Quantum Max Cut on a bipartite graph with 6 vertices and 7 edges

On 6 qubits, hᵢⱼ = (1 − SWAPᵢⱼ)/2 projects on a singlet. Bound the top eigenvalue λ of Σ hᵢⱼ over the 7 edges 1–2, 2–3, 2–5, 3–4, 3–6, 4–5, 5–6.

Bounds are rounded outwards (lower ones down, upper ones up). Percentages come from the printed bounds, and the share of λ that the matching achieves is rounded down.

Any state's score bounds λ from below. A maximum cut, {1,3,5} | {2,4,6}, takes every edge, and scores 7/2 as a product state. Singlets on the matching 1–2, 3–6, 4–5 leave 1/4 on the other edges, and score 3 + 4/4 = 4.

From above, a star of d edges has Σh ≤ (d+1)/2, so the positive parts of 2⟨h⟩ − 1 form a fractional matching. Its dual, yᵢ + yⱼ ≥ 1 with y = 1 on {2,4,6} (0 elsewhere), gives λ ≤ (7 + 3)/2 = 5.

Squares of Hermitian operators are nonnegative, and expand by h² = h and {hᵢⱼ, hᵢₖ} = (hᵢⱼ + hᵢₖ − hⱼₖ)/2. Images are under the 4 symmetries generated by (4 6) and (3 5).
  (10 − 8h₁₂ − 3(h₂₃ + h₂₅))² = 100 − 72h₁₂ − 34.5(h₂₃ + h₂₅) − 12(h₁₃ + h₁₅) − 4.5h₃₅, weight 2
  (5 − h₂₃ − 3(h₃₄ + h₃₆))² = 25 − 6h₂₃ − 15(h₃₄ + h₃₆) − 1.5(h₂₄ + h₂₆) − 4.5h₄₆, weight 1, 2 images
  (7 − 2h₂₃ − 4(h₃₄ + h₃₆))² = 49 − 16h₂₃ − 28(h₃₄ + h₃₆) − 4(h₂₄ + h₂₆) − 8h₄₆, weight 5, 2 images
The weighted sum is ≥ 0, with constant 2×100 + 2×25 + 2×5×49 = 740. Dropping non-edges, each coefficient of −h should reach 155:
  1–2: 2×72 = 144, short by 11
  2–3, 2–5: 2×34.5 + 6 + 5×16 = 155
  3–4, 3–6, 4–5, 5–6: 15 + 5×28 = 155
Since h ≤ 1, λ ≤ (740 + 11)/155 < 4.8452.

Diagonalization certifies 4.78077 ≤ λ ≤ 4.78078. Measured from the lower end, the stars are 4.6% off and these squares 1.3%. At level k of a hierarchy, a semidefinite program finds the best sum of squares of degree-k polynomials in Paulis or swaps:
  Pauli level 1 (8 moments): λ ≤ 7.0001, 46% off
  swap level 1 (25 moments): λ ≤ 4.78078, <0.001% off
  Pauli level 2 (25 moments): λ ≤ 4.78078, <0.001% off
  swap level 2 (31 moments): λ ≤ 4.78078, <0.001% off

Total spin 3 scores 0. For each lower total spin S, the top eigenvalue, and its bound from swap level 1 with ⟨hS²⟩ = S(S+1)⟨h⟩ imposed:
  S = 2, irrep [5,1], dimension 6 − 1 = 5: x/2 ≈ 2.618, where x² − 6x + 4 = 0; bound 2.619
  S = 1, irrep [4,2], dimension 15 − 6 = 9: x/2 ≈ 4.217, where x³ − 17x² + 86x − 116 = 0; bound 4.217
  S = 0, irrep [3,3], dimension 20 − 15 = 5: x/2 ≈ 4.781, where x² − 15x + 52 = 0; bound 4.781
Only S = 0 has a bound reaching λ.

By the printed squares alone, the matching achieves 4/4.8452 ≥ 82.5% of λ.